Weighted clusters for the spin-1/2 Heisenberg model in a field on the Kekulé honeycomb lattice, J = (0.5, 1), h = 0.4

Spins 1/2 sit on the infinite Kekulé honeycomb lattice. Its 2D cell has six sites (A1 to A6), and A6(0,−1) is A6 shifted by (0,−1) cells. Each cell's nine bonds form two symmetry classes:
class 1, J₁ = 0.5: A1–A2, A1–A4, A2–A3, A3–A6, A4–A5, A5–A6 (making hexagons)
class 2, J₂ = 1: A1–A6(0,−1), A2–A5(1,−1), A3–A4(1,0) (making dimers)
H = Σ J Sᵢ·Sⱼ − h Σ Sᶻᵢ counts each bond once, with h = 0.4 and ħ = 1. Bound the ground-state energy per site, e.

Bounds are rounded outwards (lower ones down, upper ones up). Unless stated otherwise, gaps and percentages come from the printed numbers.

Let c₁, c₂ be the means of ⟨S·S⟩ over each class and m that of ⟨Sᶻ⟩ over the sites. Then e = 0.5 c₁ + 0.5 c₂ − 0.4 m. Let each bond take the field 0.2 |J| from each end. One bond splits by its total Sᶻ, with levels −0.375, 0.125, 0.025, 0.225 in class 1; −0.75, 0.25, 0.05, 0.45 in class 2. Term by term, e ≥ −0.375 − (1/2) × 0.75 = −0.7500.

Any state bounds e from above. These repeat a unit along the given cell vectors, perhaps with commuting or disjoint gates on top, so that interval arithmetic can evaluate them on the infinite lattice.
optimized unit | repeated by | e ≤
six unentangled spins | (1,0) (0,1) | −0.27 + 10⁻⁶
six spins with 9 commuting gates exp(−iθSᶻSᶻ), one a bond, in local axes | (1,0) (0,1) | −0.3883
one 12-site cluster | (1,0) (1,−2) | −0.3945
two 12-site clusters joined by six 4-site gates | (2,0) (0,2) | −0.4043

For Anderson's cluster bound, spread one cell's total couplings, 3 for c₁, 3 for c₂ and −2.4 for m, over the matching terms in a cluster, to make an operator W. Averaged over its symmetry copies, ⟨W⟩ = 6e in the ground state, so e ≥ λ/6 for its lowest eigenvalue λ. The weights can be tuned, and other terms added with weights that cancel over equivalent places, since neither changes that average. These are six of 44 clusters tried with tuned weights, each the best trade-off of bound and simplicity in its size range, except V, picked as a weaker contrast:
I, a class-2 bond with three of its four neighbours: A1, A6(0,−1), A4, A2, A5(0,−1)
II, a hexagon with one of its six neighbours: A1, A4, A3(−1,0), A2(−1,0), A5(0,−1), A6(0,−1), A3(0,−1)
III, a class-2 bond with its four neighbours and three further sites: A1, A6(0,−1), A4, A2, A5(0,−1), A3(0,−1), A2(−1,0), A3(−1,0), A5(1,−1)
IV, A1 with its three neighbours and eight further sites: A1, A6(0,−1), A2, A4, A3(−1,0), A5(1,−1), A3(0,−1), A5(0,−1), A3, A5, A2(−1,0), A4(1,−1)
V, a class-1 hexagon with its six neighbours: A1, A2, A3, A6, A5, A4, A1(0,1), A3(−1,0), A4(1,0), A6(0,−1), A2(−1,1), A5(1,−1)
VI, a class-1 bond with its four neighbours and eight further sites: A1, A2, A3, A4, A6(0,−1), A5(1,−1), A3(0,−1), A4(1,−1), A3(−1,0), A4(1,0), A5(0,−1), A6(1,−1), A1(1,0), A2(−1,0)

The table has certified lower bounds on e, with the number of free weights in brackets. The gap is from a row's best bound to the best trial state's energy, relative to that energy's magnitude, 0.4043.
cluster | sites | bonds by class | equal weights | tuned weights | added pair terms | added three-site terms | gap | seconds
I | 5 | 3+1 | −0.5180 | −0.4537 (6) | −0.4527 (14) | −0.4495 (32) | 11% | 0.2
II | 7 | 4+3 | −0.4719 | −0.4406 (11) | −0.4328 (37) | −0.4273 (113) | 5.7% | 1
III | 9 | 5+4 | −0.4675 | −0.4303 (15) | −0.4252 (67) | not run | 5.2% | 2
IV | 12 | 8+5 | −0.4626 | −0.4223 (11) | −0.4187 (55) | not run | 3.6% | 6
V | 12 | 6+6 | −0.4303 | −0.4303 (1) | none free | none free | 6.4% | 1
VI | 14 | 9+7 | −0.4347 | −0.4195 (13) | −0.4163 (71) | not run | 3.0% | 67
On VI, tuned weights close 50% of the gap from −0.4347 and added pair terms 11%.

Number the sites of IV from 1 to 12. Each row's terms share its weight evenly.
for | terms | equal weight | mean in a ground state of that W | tuned weight
c₁ | 1–3, 1–4 | 0.75 | −0.210 | 1.42
c₁ | 2–7, 2–8 | 0.75 | −0.220 | 1.1
c₁ | 3–9, 4–10 | 0.75 | −0.352 | 0.28
c₁ | 5–11, 6–12 | 0.75 | −0.251 | 0.2
c₂ | 1–2 | 0.6 | −0.588 | 1.7
c₂ | 3–6, 4–5 | 1.2 | −0.557 | 0.85
c₂ | 7–12, 8–11 | 1.2 | −0.648 | 0.45
m | 1 | −0.2 | 0.160 | −0.62
m | 2 | −0.2 | −0.135 | −0.6
m | 3, 4 | −0.4 | −0.171 | −0.41
m | 5, 6 | −0.4 | 0.225 | −0.29
m | 7, 8 | −0.4 | 0.129 | −0.26
m | 9, 10 | −0.4 | 0.414 | 0
m | 11, 12 | −0.4 | −0.111 | −0.22
Equal weights let m be −0.171 on site 3 but 0.414 on the equivalent site 9. Tuning gives these two terms the weights −0.21 and 0, and both means become 0.032 in a mixture of the tuned W's lowest states. For total Sᶻ = −2, −1, 0, 1, 2, W's lowest levels are −2.2243, −2.5226, −2.5340, −2.5327, −2.4836, and no other sector goes below the least of them. With these rounded weights, interval Cholesky factorization proves W ≥ −2.5340, so e ≥ −0.4224. The table's −0.4223 comes from a separate certificate, with the weights tuned to seven decimals.

That optimum still tells apart operators that the lattice makes equivalent. Added terms equalize the sets (a), (b) and (c) in turn, each the best of up to four tried, using twelve of the 44 further free weights.
set | added terms | mean just before its turn | weight
(a) | SˣSˣ + SʸSʸ on 1–5, 1–6 | 0.119 | −0.182
(a) | SˣSˣ + SʸSʸ on 1–7, 1–8 | 0.121 | 0.119
(a) | SˣSˣ + SʸSʸ on 2–3, 2–4 | 0.119 | −0.035
(a) | SˣSˣ + SʸSʸ on 2–11, 2–12 | 0.117 | −0.251
(a) | SˣSˣ + SʸSʸ on 3–12, 4–11 | 0.129 | 0.016
(a) | SˣSˣ + SʸSʸ on 5–8, 6–7 | 0.137 | 0.118
(a) | SˣSˣ + SʸSʸ on 5–10, 6–9 | 0.174 | 0.215
(b) | SˣSˣ + SʸSʸ on 1–9, 1–10 | 0.080 | −0.217
(b) | SˣSˣ + SʸSʸ on 3–4 | 0.091 | 0.051
(b) | SˣSˣ + SʸSʸ on 7–8 | 0.113 | 0.139
(b) | SˣSˣ + SʸSʸ on 9–10 | 0.117 | 0.027
(c) | Sᶻ₁Sᶻ₉, Sᶻ₁Sᶻ₁₀ | 0.030 | −0.213
(c) | Sᶻ₃Sᶻ₄ | 0.039 | 0.074
(c) | Sᶻ₇Sᶻ₈ | 0.050 | 0.109
(c) | Sᶻ₉Sᶻ₁₀ | 0.128 | 0.03
The 14 earlier weights are now 1.381, 1.176, 0.273, 0.17, 1.961, 0.718, 0.321, −0.648, −0.646, −0.403, −0.283, −0.229, 0.002, −0.193. With this rounding, W ≥ −2.5194, so e ≥ −0.4199, a gain of 0.0025. With unrounded weights, the three steps bring 60%, 19% and 21% of the gain. The table's −0.4187 comes from a separate certificate, with all 55 free weights tuned to seven decimals.

The best lower bound is the table's entry for VI with added pair terms, whose certificate isn't printed. So −0.4163 ≤ e ≤ −0.4043, which is 0.1343 to 0.1463 below the unentangled state's −0.27. Diagonalizing 12 sites with periods (1,0) (1,−2) gives an uncertified −0.4221, which the lower bound rules out for the infinite lattice.
uncertified mean | optimum of cluster VI | best trial state | difference × coefficient in e
c₁ | −0.2179 | −0.1728 | 0.0226
c₂ | −0.5959 | −0.6142 | −0.0092
m | 0.0236 | 0.0270 | −0.0014
The last column adds up to 0.0120, which is cluster VI's gap.

Retuning cluster IV, without added terms, at other values of h gives these bounds, beside its uncertified means:
h | e ≥ | c₁ | c₂ | m
0 | −0.4168 | −0.21 | −0.62 | 0.00
0.2 | −0.4180 | −0.22 | −0.61 | 0.01
0.6 | −0.4323 | −0.27 | −0.51 | 0.07
0.8 | −0.4500 | −0.27 | −0.46 | 0.11
1.2 | −0.5096 | −0.24 | −0.34 | 0.18
Used as a trial state at another h, the original ground state has energy e + (−m)(h − 0.4), which can't be below that row's bound. Since e ≤ −0.4043, h = 0.8 gives m ≤ (−0.4500 + 0.4043)/(−0.4) ≤ 0.115 and h = 0 gives m ≥ (−0.4168 + 0.4043)/0.4 ≥ −0.032.